Slicing a valley into transverse oscillators

(a) A particle in two dimensions has H = −∇² + V with V = x⁴/2 + x³ + 16(y − x²)² (ħ²/2m = 1). E₀ is its lowest energy. Bound E₀ from below by solving for y at fixed x, and from above by a trial state.
(b) As in (a), with V = x⁴ + x³ + 16(y − x²)².
(c) As in (a), with V = 4x⁴ + x³ + 16(y − x²)².

Bounds are rounded outwards (lower ones down, upper ones up). Gaps and percentages come from the rounded numbers as printed.

(a) At fixed x the y oscillator has energy at least 4. So E₀ is at least the lowest level of a particle on the line, for which now V = x⁴/2 + x³ + 4. For real W(x), integrating ‖ψ′ + Wψ‖² by parts gives H = A†A + U, with A = d/dx + W and U = V + W′ − W². As A†A ≥ 0, E₀ ≥ inf U, and a number lies under U if the difference can be written with no negative term.

With W = ax², U = (1/2 − a²)x⁴ + x³ + 2ax + 4, and inf U is largest near a = −0.246. For W = −x²/4,
  W′ = −x/2 and W² = x⁴/16
  U = 7x⁴/16 + x³ − x/2 + 4
  U − 7/2 = 7x⁴/16 + x³ − x/2 + 1/2 = (7/16)(x² + 8x/7 − 3/4)² + (19/224)(x + 28/19)² + 339/4864 ≥ 0
so E₀ ≥ 7/2 = 3.5.

With W = bx² + a, U = (1/2 − b²)x⁴ + x³ − 2abx² + 2bx + 4 − a², and inf U is largest near a = 0.233 and b = −0.268. For W = 1/4 − x²/4,
  W′ = −x/2 and W² = x⁴/16 − x²/8 + 1/16
  U = 7x⁴/16 + x³ + x²/8 − x/2 + 63/16
  U − 15/4 = 7x⁴/16 + x³ + x²/8 − x/2 + 3/16 = (x + 3/2)²[(7/16)(x − 5/14)² + 61/3360] + (1/240)(x − 9/4)² ≥ 0
so E₀ ≥ 15/4 = 3.75.

Upper bound, in the plane. Under ψ², let x and y − κx² be independent Gaussians with variances α and β, and means x₀ and 0. The Gaussian has ⟨H⟩ = 1/(4α) + 1/(4β) + κ²(x₀² + α)/β + x₀⁴/2 + x₀³ + 3x₀²α + 3x₀α + 3α²/2 + 16β + (1 − κ)²(16x₀⁴ + 96x₀²α + 48α²), and α = 1/5, β = 3/20, κ = 3/5 and x₀ = −1/25 give E₀ ≤ 5/4 + 5/3 + 1512/3125 + 14413/390625 + 12/5 + 3048064/9765625 < 6.15.

So 3.75 ≤ E₀ ≤ 6.15, a gap of 35% of the zero-point energy (6.78). Numerically (uncertified) E₀ ≈ 5.932. On the same scale the lower bounds 3.50 and 3.75 miss it by 36% and 32%, and the upper by 3.2%. The problem on the line has its level near 4.270, so slicing causes 76% of the best lower bound's miss.

(b) At fixed x the y oscillator has energy at least 4. So E₀ is at least the lowest level of a particle on the line, for which now V = x⁴ + x³ + 4.

With W = ax, U = x⁴ + x³ − a²x² + a + 4, and inf U is largest near a = 0.579. For W = x/2,
  W′ = 1/2 and W² = x²/4
  U = x⁴ + x³ − x²/4 + 9/2
  U − 21/5 = x⁴ + x³ − x²/4 + 3/10 = (x² + x/2 − 1/3)² + (1/6)(x + 1)² + 1/45 ≥ 0
so E₀ ≥ 21/5 = 4.2.

With W = bx + a, U = x⁴ + x³ − b²x² − 2abx − a² + b + 4, and inf U is largest near a = 0.291 and b = 0.880. For W = x + 1/4,
  W′ = 1 and W² = x² + x/2 + 1/16
  U = x⁴ + x³ − x² − x/2 + 79/16
  U − 22/5 = x⁴ + x³ − x² − x/2 + 43/80 = (x² + x/2 − 2/3)² + (1/12)(x + 1)² + 7/720 ≥ 0
so E₀ ≥ 22/5 = 4.4.

Upper bound, in the plane. The Gaussian has ⟨H⟩ = 1/(4α) + 1/(4β) + κ²(x₀² + α)/β + x₀⁴ + x₀³ + 6x₀²α + 3x₀α + 3α² + 16β + (1 − κ)²(16x₀⁴ + 96x₀²α + 48α²), and α = 1/5, β = 3/20, κ = 3/5 and x₀ = −1/25 give E₀ ≤ 5/4 + 5/3 + 1512/3125 + 38226/390625 + 12/5 + 3048064/9765625 < 6.22.

So 4.40 ≤ E₀ ≤ 6.22, a gap of 30% of the zero-point energy (6.10). Numerically (uncertified) E₀ ≈ 5.997. On the same scale the lower bounds 4.20 and 4.40 miss it by 29% and 26%, and the upper by 3.7%. The problem on the line has its level near 4.905, so slicing causes 68% of the best lower bound's miss.

(c) At fixed x the y oscillator has energy at least 4. So E₀ is at least the lowest level of a particle on the line, for which now V = 4x⁴ + x³ + 4.

With W = ax, U = 4x⁴ + x³ − a²x² + a + 4, and inf U is largest near a = 1.40. For W = x,
  W′ = 1 and W² = x²
  U = 4x⁴ + x³ − x² + 5
  U − 29/6 = 4x⁴ + x³ − x² + 1/6 = 4(x² + x/8 − 1/6)² + (1/8)(x + 2/3)² + 7x²/48 ≥ 0
so E₀ ≥ 29/6 > 4.83.

Upper bound, in the plane. The Gaussian has ⟨H⟩ = 1/(4α) + 1/(4β) + κ²(x₀² + α)/β + 4x₀⁴ + x₀³ + 24x₀²α + 3x₀α + 12α² + 16β + (1 − κ)²(16x₀⁴ + 96x₀²α + 48α²), and α = 1/6, β = 1/8, κ = 1/2 and x₀ = −1/40 give E₀ ≤ 3/2 + 2 + 803/2400 + 620773/1920000 + 2 + 644803/1920000 < 6.50.

So 4.83 ≤ E₀ ≤ 6.50, a gap of 27% of the zero-point energy (6.30). Numerically (uncertified) E₀ ≈ 6.296. On the same scale the lower bound misses it by 23%, and the upper by 3.2%. The problem on the line has its level near 5.662, so slicing causes 43% of the best lower bound's miss.